Ising model on the edge-decorated honeycomb lattice, with J₁, J₂, J₃, J₄ and h

The infinite edge-decorated honeycomb lattice has sites (2,0), (0,2) of type A and (3,0), (1,1), (0,3) of type B, repeated with periods (2,2) and (−2,4), with metric R² = x² + xy + y². Each site has a spin σ = ±1, and H = Σ J σᵢσⱼ − Σ h σᵢ, counting each pair once, with couplings labelled by symmetry class.

class | R² | example | pairs per site
1 | 1 | (2,0) to (1,1), A–B | 6/5
2 | 3 | (3,0) to (1,1), B–B | 6/5
3 | 4 | (2,0) to (0,2), A–A | 3/5
4 | 7 | (0,2) to (3,0), A–B | 12/5

Bound the ground-state energy per site, E₀, for (J₁, J₂, J₃, J₄, h) = (5, 1, −1, −1, 1), (−4, 1, 1, 1, 1), (−5, 2, 2, 2, 7) and (5, 3, 1, 1, 18).

With spatial averages M = ⟨σ⟩ and C = ⟨σᵢσⱼ⟩, the energy per site is E = (6/5)J₁C₁ + (6/5)J₂C₂ + (3/5)J₃C₃ + (12/5)J₄C₄ − (2/5)hM_A − (3/5)hM_B. An inequality that holds in every state of a small cluster can be averaged over all the cluster's symmetry images. That makes it a linear constraint on these moments in any configuration, periodic or not. Below, a, b, c, … are the values on a cluster's sites, in order, and brackets give the classes of their pairs. Each step adds a constraint that the last optimum violates, and minimizes E again. The steps were picked from a wider search, with the final certificate known.

For (5, 1, −1, −1, 1), E = −(2/5)M_A − (3/5)M_B + 6C₁ + (6/5)C₂ − (3/5)C₃ − (12/5)C₄. Term by term, E ≥ −56/5 at the moments (M_A, M_B, C₁, C₂, C₃, C₄) = (1, 1, −1, −1, 1, 1).
On the pair a (2,0), b (1,1) [types AB; in class 1], L₁ = ⟨(1−a)(1−b)⟩ = 1 − M_A − M_B + C₁ ≥ 0. It was −2 at the last optimum; now linear programming gives E ≥ −52/5 at (−1, 1, −1, −1, 1, 1).
On (3,0), (1,1) [types BB; in class 2], L₂ = ⟨(1−a)(1−b)⟩ = 1 − 2M_B + C₂ ≥ 0. It was −2; now E ≥ −51/5 at (0, 0, −1, −1, 1, 1).
On the triangle a (2,0), b (3,0), c (1,1) [types ABB; ab, ac in class 1; bc in 2], ⟨(a+b+c)²⟩ = 3 + 4C₁ + 2C₂ ≥ 1, as the sum is odd, so L₃ = 1 + 2C₁ + C₂ ≥ 0. It was −2; now E ≥ −8 at (−1, 1, −1, 1, 1, 1).
On (3,0), (1,1), (0,2) [types BBA; bc in 1; ab in 2; ac in 4], (b+c−a)² ≥ 1 gives L₄ = 1 + C₁ − C₂ − C₄ ≥ 0. It was −2; now E ≥ −86/15 at (1/3, 1/3, −1/3, −1/3, 1, 1).
On (2,0), (3,0), (0,2) [types ABA; ab in 1; ac in 3; bc in 4], (a+b−c)² ≥ 1 gives L₅ = 1 + C₁ − C₃ − C₄ ≥ 0. It was −4/3; now E ≥ −74/15 at (1/3, 1/3, −1/3, −1/3, −1/3, 1).
On (2,−1), (3,0), (0,2) [types BBA; ab in 2; ac, bc in 4], (a+b−c)² ≥ 1 gives L₆ = 1 + C₂ − 2C₄ ≥ 0. It was −4/3; now E ≥ −9/2 at (0, 1/2, −1/2, 0, 0, 1/2).
On a (2,−1), b (2,0), c (3,0), d (0,2) [types BABA; ab, bc in 1; ac in 2; bd in 3; ad, cd in 4], ⟨(a+b+c−d−1)²⟩ = 5 − 4M_B + 4C₁ + 2C₂ − 2C₃ − 4C₄ ≥ 1, so L₇ = 2 − 2M_B + 2C₁ + C₂ − C₃ − 2C₄ ≥ 0. It was −1; now E ≥ −22/5 at (1/2, 0, −1/2, 0, 0, 1/2).
The certificate is E + 22/5 = (2/5)L₁ + (19/10)L₃ + (11/10)L₄ + (1/2)L₅ + (3/10)L₆ + (1/10)L₇, in which no term is negative. From above, a search of periodic cells suggests σ = −1 only at (0,−2), (2,−1), (3,0), (−2,1), (7,1), (0,2), (1,4), (1,7), with periods (4,4), (−4,8) (20-site cell). Per cell 18 of 24, 12 of 24, 6 of 12 and 12 of 48 pairs are antiparallel, which matches the optimum, so E₀ = −22/5.
Relative to the ordering energy (a uniformly random configuration’s energy minus this one’s), 22/5, the gap went 155%, 136%, 132%, 82%, 30%, 12%, 2.3%, 0, and dropping one constraint reopens it to 4.5% (L₁), 61% (L₃), 50% (L₄), 11% (L₅), 9.1% (L₆) or 2.3% (L₇). For general couplings the multipliers are 2h/5 on L₁, (9J₁ + 6J₂ + 3J₃ + 6J₄ − 4h)/20 on L₃, (3J₁ − 6J₂ + 3J₃ − 6J₄ − h)/10 on L₄, (−6J₃ − h)/10 on L₅, (6J₂ + 3J₃ − 3J₁ − 18J₄)/20 on L₆ and h/10 on L₇. Varying J₃ alone, the proof holds for −3 ≤ J₃ ≤ −1/6. Below −3 the structure is beaten by σ = −1 on type A and σ = +1 on type B, with moments (−1, 1, −1, 1, 1, −1).

For (−4, 1, 1, 1, 1), E = −(2/5)M_A − (3/5)M_B − (24/5)C₁ + (6/5)C₂ + (3/5)C₃ + (12/5)C₄. With L₁ to L₇, E ≥ −47/5 at (1, 0, 1, −1, −1, −1).
On (3,0), (0,2) [types BA; in class 4], L₈ = ⟨(1−a)(1−b)⟩ = 1 − M_A − M_B + C₄ ≥ 0. It was −1; now E ≥ −9 at (0, 0, 1, −1, −1, −1).
On the sites of L₃, (b+c−a)² ≥ 1 gives L₉ = 1 − 2C₁ + C₂ ≥ 0. It was −2; now E ≥ −34/5 at (−1, 1, 1, 1, −1, −1).
On the sites of L₄, (a−b+c)² ≥ 1 gives L₁₀ = 1 − C₁ − C₂ + C₄ ≥ 0. It was −2; now E ≥ −76/15 at (−1/3, 1/3, 1/3, −1/3, −1, −1).
On the sites of L₆, (a+b+c)² ≥ 1 gives L₁₁ = 1 + C₂ + 2C₄ ≥ 0. It was −4/3; now E ≥ −9/2 at (0, 1/2, 1/2, 0, −1, −1/2).
On (2,0), (1,1), (0,2) [types ABA; ab, bc in 1; ac in 3], (a−b+c)² ≥ 1 gives L₁₂ = 1 − 2C₁ + C₃ ≥ 0. It was −1; now E ≥ −39/10 at (0, 1/2, 1/2, 0, 0, −1/2).
On the sites of L₇, ⟨(a−b+c+d−1)²⟩ = 5 − 4M_B − 4C₁ + 2C₂ − 2C₃ + 4C₄ ≥ 1, so L₁₃ = 2 − 2M_B − 2C₁ + C₂ − C₃ + 2C₄ ≥ 0. It was −1; now E ≥ −19/5 at (1/2, 0, 1/2, 0, 0, −1/2).
The certificate is E + 19/5 = (2/5)L₈ + (5/4)L₉ + (7/10)L₁₀ + (11/20)L₁₁ + (7/10)L₁₂ + (1/10)L₁₃. Take σ = −1 only at (0,−2), (1,−2), (1,1), (4,1), (−1,2), (0,2), (0,3), (3,3), with periods (4,4), (−4,8) (20-site cell). Per cell 6 of 24, 12 of 24, 6 of 12 and 36 of 48 pairs are antiparallel, which matches the optimum, so E₀ = −19/5.
Relative to the ordering energy, 19/5, the gap went 147%, 137%, 79%, 33%, 18%, 2.6%, 0, and dropping one constraint reopens it to 5.3% (L₈), 37% (L₉), 37% (L₁₀), 19% (L₁₁), 18% (L₁₂) or 2.6% (L₁₃). The simpler choice of σ = +1 everywhere has moments (1, 1, 1, 1, 1, 1), so the certificate's nonzero term is L₁₁ = 4, and it lies (11/20)·4 = 11/5 above the lower bound.

For (−5, 2, 2, 2, 7), E = −(14/5)M_A − (21/5)M_B − 6C₁ + (12/5)C₂ + (6/5)C₃ + (24/5)C₄. With L₁ to L₁₃, E ≥ −107/15 at (1/3, 1/3, 1/3, −1/3, −1/3, −1/3).
On a (2,−1), b (3,0), c (1,1), d (0,2) [types BBBA; cd in 1; ab, ac, bc in 2; ad, bd in 4], ⟨(a+b+c+d−1)²⟩ = 5 − 2M_A − 6M_B + 2C₁ + 6C₂ + 4C₄ ≥ 1, so L₁₄ = 2 − M_A − 3M_B + C₁ + 3C₂ + 2C₄ ≥ 0. It was −2/3; now E ≥ −7 at (2/5, 1/5, 2/5, −1/5, −1/5, −2/5).
The certificate is E + 7 = (13/5)L₈ + (9/10)L₉ + (2/5)L₁₁ + (17/10)L₁₂ + (1/2)L₁₃ + (1/5)L₁₄. Take σ = −1 only at (2,−7), (0,−2), (1,−2), (−1,−1), (8,0), (9,0), (1,1), (4,1), (−7,2), (−1,2), (0,2), (4,2), (0,3), (3,3), (1,7), (0,8), (0,9), with periods (6,6), (−6,12) (45-site cell). Per cell 15 of 54, 30 of 54, 15 of 27 and 78 of 108 pairs are antiparallel, and the moments are (4/9, 1/9, 4/9, −1/9, −1/9, −4/9), so −7 ≤ E₀ ≤ −311/45. The gap, (1/5)·(4/9) = 4/45, comes from L₁₄ = 4/9. The search did not close it.
Relative to the ordering energy, 311/45, the gap went 3.2%, 1.3%, and dropping one constraint widens it to 25% (L₈), 12% (L₉), 9.0% (L₁₁), 26% (L₁₂), 8.5% (L₁₃) or 3.2% (L₁₄). The simpler choice of σ = −1 only at (0,−2), (1,−2), (1,1), (4,1), (−1,2), (0,2), (0,3), (3,3), with periods (4,4), (−4,8) (20-site cell) has moments (1/2, 0, 1/2, 0, 0, −1/2), so the certificate's nonzero term is L₁₄ = 1, and it lies (1/5)·1 = 1/5 above the lower bound.

For (5, 3, 1, 1, 18), E = −(36/5)M_A − (54/5)M_B + 6C₁ + (18/5)C₂ + (3/5)C₃ + (12/5)C₄. With L₁ to L₁₄, E ≥ −48/5 at (1/2, 1/2, 0, 0, −1, 0).
On (2,0), (0,2) [types AA; in class 3], L₁₅ = ⟨(1−a)(1−b)⟩ = 1 − 2M_A + C₃ ≥ 0. It was −1; now E ≥ −47/5 at (0, 2/3, −1/3, 1/3, −1, −1/3).
On the sites of L₁₂, (a+b+c)² ≥ 1 gives L₁₆ = 1 + 2C₁ + C₃ ≥ 0. It was −2/3; now E ≥ −231/25 at (1/5, 3/5, −1/5, 1/5, −3/5, −1/5).
On a (2,0), b (3,0), c (1,1), d (0,2) [types ABBA; ab, ac, cd in 1; bc in 2; ad in 3; bd in 4], ⟨(a+b+c+d−1)²⟩ = 5 − 4M_A − 4M_B + 6C₁ + 2C₂ + 2C₃ + 2C₄ ≥ 1, so L₁₇ = 2 − 2M_A − 2M_B + 3C₁ + C₂ + C₃ + C₄ ≥ 0. It was −4/5; now E ≥ −9 at (1/2, 1/2, 0, 0, 0, 0).
On a (2,−1), b (2,0), c (3,0), d (1,1), e (0,2) [types BABBA; ab, bc, bd, de in 1; ac, ad, cd in 2; be in 3; ae, ce in 4], ⟨(a+b+c+d+e−2)²⟩ = 9 − 8M_A − 12M_B + 8C₁ + 6C₂ + 2C₃ + 4C₄ ≥ 1, so L₁₈ = 4 − 4M_A − 6M_B + 4C₁ + 3C₂ + C₃ + 2C₄ ≥ 0. It was −1; now E ≥ −43/5 at (1, 1/3, 1/3, −1/3, 1, 1/3).
The certificate is E + 43/5 = 4L₁ + (6/5)L₂ + (4/5)L₈ + (2/5)L₁₄ + (1/5)L₁₅ + (2/5)L₁₈. Take σ = −1 only where x + 2y ≡ 0 mod 6 (5-site cell). Per cell 2 of 6, 4 of 6, 0 of 3 and 4 of 12 pairs are antiparallel, which matches the optimum, so E₀ = −43/5.
Relative to the ordering energy, 43/5, the gap went 12%, 9.3%, 7.4%, 4.7%, 0, and dropping one constraint reopens it to 8.5% (L₁), 7.4% (L₂) or 4.7% (L₁₈). Dropping just L₈, L₁₄ or L₁₅ costs nothing. As C₁ = 1/3 − (1/6)L₁ − (1/2)L₂ − (1/3)L₈ − (1/6)L₁₄ − (1/3)L₁₅ + (1/3)L₁₈, any configuration within ε of E₀ has 1/3 − (5/3)ε ≤ C₁ ≤ 1/3 + (5/6)ε.

The searches whose results were kept took 0.5 s.